The hyperfine ground state of a metal ion with 13 nuclei

A spin 3/2, S₁, has H = Σ A S₁·I (model values, MHz) with 1 × ⁵⁹Co (I = 7/2, A = 60), 1 × ³¹P (I = 1/2, A = 6), 6 × ¹H (I = 1/2, A = 1), 1 × ¹⁴N (I = 1, A = −2), 2 × ¹H (I = 1/2, A = −4) and 2 × ¹⁹F (I = 1/2, A = −50). Bound the lowest energy E₀.

Bounds are rounded outwards (lower ones down, upper ones up), term by term in the sums for δ. Errors come from the printed bounds.

E₀ is at least the sum of the minima of H's parts, and for spins a ≤ b a dot product lies between −a(b+1) and ab. Nucleus by nucleus, E₀ ≥ −60×(3/2)×(7/2 + 1) − 6×(1/2)×(3/2 + 1) − 6×1×(1/2)×(3/2 + 1) − 2×(3/2)×1 − 2×4×(3/2)×(1/2) − 2×50×(3/2)×(1/2) = −504.

Call the groups' total spins S₂ to S₇. A star of bonds has no sign problem, so by Perron–Frobenius the ground state has each at its largest size, K = 7/2 for S₂, 1/2 for S₃, 6×1/2 = 3 for S₄, 1 for S₅, 2×1/2 = 1 for S₆ and 2×1/2 = 1 for S₇. Lieb–Mattis gives its total spin, S = |7/2 + 1/2 + 3 − 1 − 1 − 1 − 3/2| = 5/2. The collinear state gives E₀ ≤ −(3/2)×(60×7/2 + 6×1/2 + 1×3 + 2×1 + 4×1 + 50×1) = −408, and group by group E₀ ≥ −60×(3/2)×(7/2 + 1) − 6×(1/2)×(3/2 + 1) − 1×(3/2)×(3 + 1) − 2×(3/2)×1 − 4×(3/2)×1 − 50×(3/2)×1 = −502.5.

Slice the couplings into nested layers, each with one coupling to a sum of spins S(…):
  54 S₁·S₂ ≥ −54×(3/2)×(7/2 + 1) = −364.5
  5 S₁·S(2,3) ≥ −5×(3/2)×(4 + 1) = −37.5
  S₁·S(2,3,4) ≥ −1×(3/2)×(7 + 1) = −12
  −2 S₁·S₅ ≥ −2×(3/2)×1 = −3
  −4 S₁·S₆ ≥ −4×(3/2)×1 = −6
  −50 S₁·S₇ ≥ −50×(3/2)×1 = −75
So E₀ ≥ −498.

The negative couplings give at least −84, and the positive ones can be treated better. Split S₁ into 3 spins 1/2, and minimize each alone. For spin 1/2 and A > 0 the ground state has every group up and the central spin down, mixed with single flip-flops. Its energy is −ΣAK/2 − δ, where the secular equation reads δ = Σ A²K/(2ΣAK + 2δ − A). Here 2ΣAK = 432 and A²K = 60²×7/2 = 12600, 6²×1/2 = 18, 1²×3 = 3. The right side falls with δ, so upper and lower bounds alternate, starting from half the largest A:
  δ ≤ 30 gives δ ≥ 12600/432 + 18/486 + 3/491 ≥ 29.16 + 0.03 + 0.006 = 29.196
  δ ≥ 29.196 gives δ ≤ 12600/430.392 + 18/484.392 + 3/489.392 ≤ 29.28 + 0.04 + 0.007 = 29.327
So E₀ ≥ −84 − 3×(432/4 + 29.327) = −495.981.

From above, couple spins of sizes a and b to c (a ⊗ b → c), step by step. In a coupled state Sᵢ acts as gᵢS(X) (projection theorem), with g = 1 at first. Joining X to Y adds the energy G times the product S(X)·S(Y), where G = Σ A gᵢgⱼ over the bonds between them:
  Align S(1,7) to 5/2: g = 2/5 for spin 1 and 3/5 for spin 3/2, inner bonds −50×1.5 = −75.
  Align S(3,4) to 7/2: g = 1/7 for spin 1/2 and 6/7 for spin 3.
  Align S(5,6) to 2: g = 1/2.
  S(1,7) with S₂, 5/2 ⊗ 7/2 → 1: product (2 − 8.75 − 15.75)/2 = −11.25, G = 60×(3/5) = 36, energy −405; g scales by (8.75 − 11.25)/2 = −5/4 and 9/4.
  S(1,2,7) with S(3,4), 1 ⊗ 7/2 → 9/2: product (24.75 − 2 − 15.75)/2 = 3.5, G = 6×(−3/4)×(1/7) + 1×(−3/4)×(6/7) = −9/7, energy −4.5; g scales by (2 + 3.5)/24.75 = 2/9 and 7/9.
  S(1,2,3,4,7) with S(5,6), 9/2 ⊗ 2 → 5/2: product (8.75 − 24.75 − 6)/2 = −11, G = −2×(−1/6)×(1/2) − 4×(−1/6)×(1/2) = 0.5, energy −5.5.
So E₀ ≤ −75 − 405 − 4.5 − 5.5 = −490, with S = 5/2.

Diagonalizing 1046 states certifies −492.37 ≤ E₀ ≤ −492.36 MHz. Measured from the upper end, and relative to the 84.36 that it gains below the collinear state, the errors are 14% for nuclei, 12% for groups, 6.7% for layers, 4.3% for δ and 2.8% for the coupled state. At total Sᶻ = 5/2, ⟨Sᶻ⟩ ≈ −0.636 for S₁, 1.761 for S₂, 0.362 for S₃, 2.770 for S₄, −0.676 for S₅, −0.626 for S₆ and −0.457 for S₇, which add up to it apart from rounding.